Temple's bound with a proved gap for the Petersen graph in the Hubbard model

The 10 sites have one orbital each, and the 15 bonds are 1–2–3–4–5, 1–5, 1–6, 2–7, 3–8, 4–9, 5–10, 6–8, 6–9, 7–9, 7–10 and 8–10. The Hamiltonian is H = −t Σ hᵢⱼ + U Σ nᵢ↑nᵢ↓, where hᵢⱼ = Σσ (c†ᵢσ cⱼσ + h.c.) hops along a bond. Here t = −1 and U = 2, so energies are in units of |t|.

With eight electrons and total spin 0, this finite lattice model has 13,860 multiplets, with energies E₀ ≤ E₁ ≤ …. We bound E₀ from both sides, using only products of the Hamiltonian with vectors.

Bounds are rounded outwards: lower ones (including Temple's ρ) down, and upper ones (the mean energies) up, after a tiny safety margin that can shift even round values. Differences and percentages come from the printed numbers.

Temple's inequality says that a state with mean energy m and variance σ² gives E₀ ≥ m − σ²/(ρ − m), provided that m < ρ ≤ E₁. It follows from ⟨(H − E₀)(H − ρ)⟩ ≥ 0. A Ritz value for E₁ is an upper bound, so it can't serve as ρ. But the repulsion is positive, so no level Eⱼ falls as U grows, and at U = 0 all are known. The one-electron levels are −2 (four times), 1 (five times) and 3. Listing their occupations from the lowest up, the free singlets begin:

level | occupations | energy
E₀ | 2222 | −16.000
E₁–E₂₀ | 22121, 221201, 22211, … | −13.000
E₂₁–E₂₄ | 2212000001, 2221000001, 1222000001, … | −11.000

The free E₁ gives ρ = −13.001, but at U = 2 the best trial state has m = −13.223613, which leaves little room. So start from E₂₁ ≥ −11.001 and raise U in steps, with the start and the steps planned from the numerical low spectrum up to the final U. Eⱼ ≥ x means that at most j levels lie below x, so finding i of them in a window under x leaves at most j − i below the window, there and at all larger U. Residuals verify each value to 10⁻⁴ (0.3 s in all, without the planning).

U | known | eigenvalues found below that | conclusion
1.15 | E₂₁ ≥ −11.001 | −11.0331, −11.0331, −11.0331, −11.0331, −11.1185, −11.1185, −11.1185, −11.1185, −11.1185 | E₁₂ ≥ −11.119
1.3 | E₁₂ ≥ −11.119 | −11.1393, −11.1393, −11.1393, −11.1393, −11.1393, −11.1393, −11.1870, −11.1870, −11.1870, −11.1870, −11.1870 | E₁ ≥ −11.188

So ρ = −11.188 is valid at U = 2. The trial states are Lanczos vectors grown from the free ground singlet, which has Σ⟨nᵢ↑nᵢ↓⟩ = 10×0.160 = 1.600, and so m ≈ −16.000 + 2×1.600. The tridiagonal matrix begins with −12.80, −5.81, −0.61, 0.41, 4.39 on its diagonal and 1.71, 2.45, 3.99, 5.55 beside it. Lehmann's bound is Temple's for the vector of the same Krylov space that makes it highest. Widths are shares of the 0.425 that m gains in all.

Lanczos steps | m ≥ E₀ | σ² | ρ − m | Temple | width | Lehmann | width
0 | −12.799 | 2.916 | 1.611 | −14.61 | 426% | −14.61 | 426%
1 | −13.194 | 0.305 | 2.006 | −13.35 | 37% | −13.33 | 32%
2 | −13.2203 | 0.0343 | 2.0323 | −13.238 | 4.2% | −13.235 | 3.5%
3 | −13.22309 | 0.00697 | 2.03509 | −13.2266 | 0.83% | −13.2258 | 0.64%
4 | −13.22355 | 0.000864 | 2.03555 | −13.22398 | 0.10% | −13.22391 | 0.085%
6 | −13.223613 | 0.000019 | 2.035613 | −13.223623 | 0.0024% | −13.223622 | 0.0021%

Taking E₀ ≈ −13.223613, after one step the upper bound is off by 0.030 and Temple's by 0.13. The inequality allows the admixed states to sit at ρ, 2.04 above E₀, while their typical excitation energy σ²/(m − E₀) is 0.305/0.030 ≈ 10. The numerical E₁ ≈ −10.413 in place of ρ would narrow Temple's last bracket by a factor of 1.38. Temple's last bound is −13.223623, and Lehmann's best gives −13.223622 ≤ E₀ ≤ −13.223613. This singlet is nondegenerate, with the next at least 2.035613 higher.